Bosons with frustrated hopping on the honeycomb lattice with second neighbours at fixed chemical potential: moment bootstrap

Each site of the infinite honeycomb lattice with second neighbours (short bonds to first and long bonds to second neighbours) holds any number of bosons, n = b†b. A site has 3 short bonds and 6 long bonds.
H = Σ_short (b_i†b_j + h.c.) + ½ Σ_long (b_i†b_j + h.c.) + 20 Σ n_i(n_i − 1) − 56 Σ n_i.
Bound e, the lowest energy per site over all particle numbers.

Bounds and proved ranges are rounded outwards (lower ends down, upper ends up). Gaps come from the rounded bounds.

For a first lower bound, dropping (b_i + b_j)†(b_i + b_j) ≥ 0 from every bond leaves 20n(n − 1) − 62n on each site. For n = 0, 1, 2, … this convex function starts 0, −62, −84, −66, −8, so e ≥ −84.

Trial states give the upper bounds −72 from mean-field theory, which has n = 2; −72.240 from a product of clusters of 4 sites.

The bootstrap works with the moments of a large periodic lattice's ground state, which stays a ground state when averaged over the space group, complex conjugation and the global phase. Let 1 be a neighbour of site 0 across a short bond and 2 be a neighbour across a long bond, and average over the choices. Then
e = −56⟨n⟩ + 20⟨b†²b²⟩ + 3⟨b₀†b₁⟩ + 3⟨b₀†b₂⟩.
Minimizing this under constraints that the ground state obeys gives a lower bound. For any operators O, the matrix ⟨O†O′⟩ is positive (positivity), and ⟨[H, O]⟩ = 0 (stationarity). As no O can lower the energy, the matrix G(O, O′) = ½⟨O†[H, O′] + O′†[H, O]⟩ is positive too (stability). For example,
G(b, b) = 56⟨n⟩ − 40⟨b†²b²⟩ − 3⟨b₀†b₁⟩ − 3⟨b₀†b₂⟩
G(b†, b†) = −56 + 24⟨n⟩ + 40⟨b†²b²⟩ + 3⟨b₀†b₁⟩ + 3⟨b₀†b₂⟩
G(n, n) = −3⟨b₀†b₁⟩ − 3⟨b₀†b₂⟩
G(b², b²) = 72⟨b†²b²⟩ − 80⟨b†³b³⟩ − 6⟨b₀†²b₀b₁⟩ − 6⟨b₀†²b₀b₂⟩
G(b†b², b†b²) = 16⟨b†²b²⟩ − 64⟨b†³b³⟩ − 40⟨b†⁴b⁴⟩ − 6⟨b₀†²b₀b₁⟩ − 6⟨b₀†²b₀b₂⟩ − 3⟨b₀†³b₀²b₁⟩ − 3⟨b₀†³b₀²b₂⟩
G(b†², b†²) = −144 + 192⟨n⟩ + 408⟨b†²b²⟩ + 80⟨b†³b³⟩ + 12⟨b₀†b₁⟩ + 12⟨b₀†b₂⟩ + 6⟨b₀†²b₀b₁⟩ + 6⟨b₀†²b₀b₂⟩
G(b, b†b²) = 16⟨b†²b²⟩ − 40⟨b†³b³⟩ − 3⟨b₀†²b₀b₁⟩ − 3⟨b₀†²b₀b₂⟩

The first rung is positivity for the operators 1, b₀², b₀³, and b, b† and n on site 0 and its 9 neighbours. Later rungs add stationarity and stability, which grow with the moments in use, and these groups of operators with their adjoints (not counting any that the first rung has):
hops (18 operators): b_i†b_j, n_j on bonds at site 0
cubics (92 operators): b_i, n_i b_i, n_i b_j, b_i†b_j² on the hops' bonds
pairs (37 operators): b_i², b_i b_j there
quartics (55 operators): b_i†²b_i², b_i†²b_i b_j, n_i n_j there
integers: ⟨O†(n₀ − m)(n₀ − m − 1)O′⟩ is positive, for m = 0…3 and O of degree 2 or less
Each dual certificate is checked in interval arithmetic. Its residual is controlled by a priori bounds ⟨b†ᵏbᵏ⟩ ≤ 2.6, 4.0, 4.4, 2.9, … for k = 1, 2, …, which follow from G(bᵏ, bᵏ) ≥ 0.

Each row keeps the earlier constraints. Where there was a choice, the first column shows the gap that each candidate would leave, and the best was taken. Gaps to −72.240 are relative to the size of the best trial state's hopping energy, which is 0.445.
gap if added | added | moments | largest matrix | e ≥ | gap | seconds (other candidates excluded)
– | first rung | 15 | 11 | −76.051 | 856% | 0.03
– | stationarity and stability | 27 | 11 | −76.051 | 856% | 0.04
hops 263%, cubics 639%, pairs 856%, quartics 532%, integers 845% | hops | 261 | 29 | −73.409 | 263% | 0.3
cubics 214%, pairs 234%, quartics 128%, integers 263%* | quartics | 726 | 84 | −72.808 | 128% | 2
cubics 115%, pairs 128%, integers 118% | cubics | 2051 | 84 | −72.753 | 115% | 23
pairs 115%, integers 101% | integers | 2051 | 84 | −72.689 | 101% | 28
– | pairs | 2051 | 84 | −72.688 | 101% | 35
The last rung has 117 stationarity equations. Its gap is 277% without stability, 214%* without quartics, 123% without hops, 118% without cubics, 115% without integers, 102% without stationarity and still 101% without pairs. An asterisk means that the solver stalled short of the optimum, and the entry is the best that was certified with those constraints or some of them.

Some optimal moments of the first and last rungs follow. They are uncertified, and quantities at an optimum use their unrounded values. Extremizing a moment on the last rung, with the energy held below the best trial state's, proves a range for it. A dash marks a first-rung moment that isn't in e, or a range that wasn't calculated.
moment | first rung | last rung | proved range
⟨n⟩ | 1.950 | 1.996 | 1.949 to 2.024
⟨b†²b²⟩ | 1.85 | 2.02 | 1.92 to 2.13
⟨b₀†b₁⟩ | −0.65 | −0.27 | −0.43 to −0.08
⟨b₀†b₂⟩ | −0.650 | −0.183 | –
⟨n₀n₁⟩ | – | 3.977 | –
⟨b†³b³⟩ | – | 0.095 | –
At the last optimum, G(b, b†b²)² ≤ G(b, b) G(b†b², b†b²) reads 30.6² ≤ 32.2 × 31.0. The bounds leave open whether the density is exactly 2. In all, −72.688 ≤ e ≤ −72.240. Fitted to the last rung's moments, the operator A ≈ b₀ − 1.88n₀b₀ + 0.77 Σ_short b_j + 1.21 Σ_long b_j + 0.28n₀ Σ_short b_j + 0.0044n₀ Σ_long b_j − 1.58 Σ_short n_j b_j − 1.34 Σ_long n_j b_j has ⟨A†A⟩ = 0.0056 before rounding, against 2.0 for its first term alone, so its square is a nearly tight constraint.

With stationarity, stability, hops, quartics and cubics added, at other chemical potentials:
coefficient of Σ n | e ≥ | trial state's e | ⟨n⟩
−36 | −36.27 | −36.08 | 0.99 to 1.50
−46 | −53.01 | −52.24 | 1.68 to 2.04
−66 | −93.22 | −92.24 | 1.95 to 2.39
−76 | −116.13 | −112.46 | 1.99 to 2.85